Choosing moments to bound the energy of a seven-site piece of the square lattice in the Hubbard model

The sites, with one orbital each, lie on a square grid:

 1   2
 3   4   5
 6   7

The eight nearest-neighbour bonds are 1–2, 3–4–5, 6–7, 1–3, 2–4, 3–6 and 4–7. The Hamiltonian is H = −t Σ hᵢⱼ + U Σ nᵢ↑nᵢ↓, where hᵢⱼ = Σσ (c†ᵢσ cⱼσ + h.c.) hops along a bond. Here t = 1 and U = 8, so energies are in units of t.

E₀ is the lowest energy of this finite lattice model with six electrons. Which of 10 families of constraints raise a lower bound on it most?

Bounds are rounded outwards (lower ones down, upper ones up). Unless stated otherwise, gaps and percentages come from the printed numbers.

The one-electron levels are ±2.524, ±1, ±0.792 and 0, so six free electrons close a shell below a gap of 0.792, at a total of −8.63. With the interaction, the best determinant found, which breaks spin symmetry with |n↑ − n↓| up to 0.93, gives E₀ ≤ −3.0006, and a Lanczos vector of spin 0 over 1225 determinants gives E₀ ≤ −3.8748. Their difference, 0.8742, serves as the correlation energy.

A ground state makes the matrix ⟨A†B⟩ positive semidefinite for A, B in any list of operators, and has ⟨A†(Σnᵢ − 6)⟩ = 0, so the least ⟨H⟩ under these conditions is a lower bound. The first list has 1, cᵢσ, nᵢ, nᵢ↑nᵢ↓, cᵢ↑cᵢ↓, the spins Sᵢ and their adjoints. Averaging over spin rotations and the symmetry (1↔6, 2↔7) leaves 99 unknown moments, and the bound is −8.6333, which up to rounding is no better than dropping the interaction. No state has the optimal moments found. They make site 4 empty, single and double with probabilities p₀ = 0.0003, p₁ = 0.9997 and p₂ = 0.0000, for which Cauchy–Schwarz limits √(⟨h₂₄⟩² + ⟨h₃₄⟩² + ⟨h₄₅⟩² + ⟨h₄₇⟩²) to √(8p₁)(√p₀ + √p₂) = 0.05, yet they have √(0.905² + 0.302² + 1.508² + 0.905²) = 2.00.

At site 3 the equations of motion are
  [c₃↑, H] = −c₁↑ − c₄↑ − c₆↑ + 8n₃↓c₃↑,
  [n₃↓c₃↑, H] = 8n₃↓c₃↑ − (n₃↓c₁↑ − S⁻₃c₁↓ + c†₁↓c₃↑c₃↓) − (n₃↓c₄↑ − S⁻₃c₄↓ + c†₄↓c₃↑c₃↓) − (n₃↓c₆↑ − S⁻₃c₆↓ + c†₆↓c₃↑c₃↓).
They suggest some of these 10 candidates, each taken together with adjoints, spin-rotated images and i ↔ j:
- Hubbard operators: nᵢ↓cᵢ↑ on the 7 sites
- bond hops: c†ᵢσ cⱼσ′ on the 8 bonds
- spin-dressed electrons: Sᶻᵢcⱼ↑ + S⁻ᵢcⱼ↓ on the 8 bonds
- pair-dressed holes: c†ⱼ↓cᵢ↑cᵢ↓ on the 8 bonds
- spin-3/2 operators: S⁺ᵢcⱼ↓ on the 8 bonds
- spin twists: Sᵢ×Sⱼ on the 8 bonds
- distant spin dressings: Sᶻᵢcₖ↑ + S⁻ᵢcₖ↓ on the 9 pairs i, k two bonds apart
- distant charge dressings: nᵢcₖ↑ on the 9 pairs i, k two bonds apart
- two-site density matrices: ρ ⪰ 0 on the 8 bonds
- three-site density matrices: ρ ⪰ 0 on the 13 connected triples

Each round tries every candidate left. The table gives the share of the remaining gap that it closes, and the best is kept. A row ends when its family is kept. We stop after six rounds. Figures for sets whose bounds aren't printed use unrounded values.

candidate | round 1 | round 2 | round 3 | round 4 | round 5 | round 6
Hubbard operators | 71% | 50%
bond hops | 52% | 30% | 3% | <0.1% | 0% | <0.1%
spin-dressed electrons | 0% | 39% | 28%
pair-dressed holes | 41% | 10% | 4% | 7% | 9%
spin-3/2 operators | 0% | 11% | <0.1% | 0.1% | 1% | 0.5%
spin twists | 0% | 15% | 0% | 0% | 0% | 0%
distant spin dressings | 0% | 4% | 16% | 18%
distant charge dressings | 0.3% | <0.1% | 2% | 4% | 6% | 6%
two-site density matrices | 41% | 0% | 0% | 0% | 0% | 0%
three-site density matrices | 73%

round | added | moments | largest block | seconds for the kept set | E₀ ≥ | gap/correlation energy
1 | three-site density matrices | 622 | 10 | 0.4 | −5.1568 | 147%
2 | Hubbard operators | 628 | 10 | 0.6 | −4.5198 | 74%
3 | spin-dressed electrons | 687 | 20 | 0.7 | −4.3422 | 53%
4 | distant spin dressings | 890 | 30 | 1 | −4.2604 | 44%
5 | pair-dressed holes | 1064 | 40 | 1.3 | −4.2271 | 40%
6 | distant charge dressings | 1376 | 50 | 2.1 | −4.2074 | 38%

The spin-dressed electrons work together with the three-site density matrices: they raise the bound by under 0.001 in round 1, but by 0.497 in round 2. Once the three-site density matrices are in, the gain from Hubbard operators falls from 3.401 to 0.6370. Leaving one family out of the final set multiplies its gap by 1.29 (three-site density matrices), 1.88 (Hubbard operators), 1.46 (spin-dressed electrons), 1.26 (distant spin dressings), 1.09 (pair-dressed holes) and 1.06 (distant charge dressings).

Here are some uncertified moments of the optima found, beside the symmetry-averaged trial state's.

moment | round 1 | round 2 | round 6 | trial state
⟨n₁⟩ | 0.864 | 0.854 | 0.863 | 0.875
⟨n₂⟩ | 0.852 | 0.856 | 0.858 | 0.844
⟨n₃⟩ | 0.825 | 0.819 | 0.836 | 0.837
⟨n₄⟩ | 0.831 | 0.819 | 0.803 | 0.817
⟨n₅⟩ | 0.911 | 0.942 | 0.920 | 0.909
⟨n₁↑n₁↓⟩ | 0.032 | 0.023 | 0.024 | 0.030
⟨n₂↑n₂↓⟩ | 0.026 | 0.022 | 0.022 | 0.023
⟨n₃↑n₃↓⟩ | 0.041 | 0.037 | 0.032 | 0.033
⟨n₄↑n₄↓⟩ | 0.051 | 0.048 | 0.039 | 0.041
⟨n₅↑n₅↓⟩ | 0.013 | 0.013 | 0.012 | 0.015
⟨h₁₂⟩ | 0.845 | 0.709 | 0.717 | 0.752
⟨h₁₃⟩ | 0.909 | 0.834 | 0.761 | 0.772
⟨h₂₄⟩ | 0.855 | 0.748 | 0.698 | 0.629
⟨h₃₄⟩ | 0.874 | 0.682 | 0.528 | 0.312
⟨h₄₅⟩ | 0.844 | 0.756 | 0.730 | 0.815
⟨S₁·S₂⟩ | −0.348 | −0.238 | −0.246 | −0.279
⟨S₁·S₃⟩ | −0.318 | −0.291 | −0.255 | −0.290
⟨S₂·S₄⟩ | −0.277 | −0.192 | −0.165 | −0.118
⟨S₃·S₄⟩ | −0.272 | −0.126 | −0.089 | −0.003

The mean occupations per one-electron orbital, each rounded on its own, are:

level | round 1 | round 2 | round 6 | trial state
−2.524 | 1.976 | 1.763 | 1.673 | 1.649
−1.000 | 1.573 | 1.429 | 1.401 | 1.475
−0.792 | 1.476 | 1.341 | 1.317 | 1.421
0.000 | 0.639 | 0.691 | 0.745 | 0.393
0.792 | 0.030 | 0.408 | 0.395 | 0.422
1.000 | 0.002 | 0.218 | 0.286 | 0.408
2.524 | 0.305 | 0.151 | 0.182 | 0.232

With the multipliers checked in interval arithmetic, the families kept give −4.2074 ≤ E₀ ≤ −3.8748. For other values of U, here is the bracket with the first list and Hubbard operators, and the share of it that one more family closes.

U | −8 | −2 | 1 | 2 | 4 | 16
E₀ ≤ | −26.410 | −11.814 | −7.448 | −6.496 | −5.165 | −3.057
E₀ ≥ | −27.087 | −12.132 | −7.568 | −6.883 | −6.054 | −4.599
bond hops | 0% | 0% | 0% | 0% | 0.1% | 0.1%
spin-dressed electrons | 11% | 24% | 52% | 52% | 49% | 51%
pair-dressed holes | 17% | 14% | 9% | 6% | 4% | 2%
spin-3/2 operators | 0% | 0% | 0% | 0% | 0% | 0%
spin twists | 0% | 0% | 0% | 0% | 0% | 0%
distant spin dressings | 6% | 28% | 54% | 50% | 42% | 32%
distant charge dressings | 12% | 26% | 25% | 16% | 10% | 6%
two-site density matrices | 1% | <0.1% | 0% | 2% | 9% | 42%
three-site density matrices | 31% | 13% | 29% | 36% | 44% | 62%